A Delsarte–Yudin test of 9 mutually unbiased bases in dimension 9 as a ground state of exp(−2r)/r on ℂP⁸

N = 81 pure states of a system with 9 levels act as classical particles. Unit vectors x and y have the distance r = √(1 − |⟨x,y⟩|²). The energy E sums exp(−2r)/r over all 3240 pairs, and E₀ is its minimum. The candidate is 9 of the 10 mutually unbiased bases that are known to exist here.

Bounds are rounded outwards (lower ones down, upper ones up). Unlike other decimals, differences from a bound (also as percentages) use its printed value.

A vector is orthogonal to the 8 others of its basis, and has squared overlap 1/9 with the 72 in other bases.

Write exp(−2r)/r as f(t), with t = |⟨x,y⟩|². The zonal polynomials of ℂP⁸ are P₁ = (9t − 1)/8, P₂ = (55t² − 20t + 1)/36, P₃ = (286t³ − 198t² + 33t − 1)/120, … Decimals are calculated from unrounded values, and then rounded.
t | partners n | f | P₁ | P₂ | P₃
0 | 8 | 0.135335 | −1/8 | 1/36 | −1/120
1/9 | 72 | 0.16094 | 0 | −11/729 | 56/10935
So E/N = ½ Σ n f = 6.3352. The candidate's structure factors S_k = 1 + Σ n P_k are S₁ = 0, S₂ = 11/81, S₃ = 1582/1215, so it's a 1-design. Any configuration's S_k are sums of squares, and for h = Σ c_k P_k,
2E/N = 81c₀ − h(1) + Σ n (f − h) + Σ_(k≥1) c_k S_k.
A bound needs h ≤ f and c₁, c₂, … ≥ 0.

Interpolating f at its own 0, 1/9, 1/9 gives Newton coefficients 0.135335, 0.230438, 0.277132, and h = 0.163677 + 0.267041 P₁ + 0.181395 P₂. It proves E₀/N ≥ 6.3228, and misses the candidate by (c₂S₂)/2 ≈ 0.012.

With S₁ = 0 the 80 partners have the mean t = 1/10, so Jensen's inequality suggests a tangent there. At t = 1/10, f = 0.158075 and f′ = 0.254445, so the tangent is h = 0.160902 + 0.226173 P₁. The slack f − h = (t − 1/10)² f⁽²⁾(ξ)/2 is nonnegative, like every derivative of f. Hence E₀/N ≥ (81c₀ − h(1))/2 ≈ (81 × 0.160902 − 0.387075)/2, and
6.3229 ≤ E₀/N ≤ 6.3352.

These bounds differ by 0.0123, which is 4.8% of the 0.256 saved over random positions. Of the slack, 88.9% comes from t = 0 and 11.1% from t = 1/9. The candidate is not a ground state: numerical descent reaches a verified E/N ≤ 6.3318, which is below the candidate's E/N by 0.00340, or 28% of the gap. So 6.3229 ≤ E₀/N ≤ 6.3318.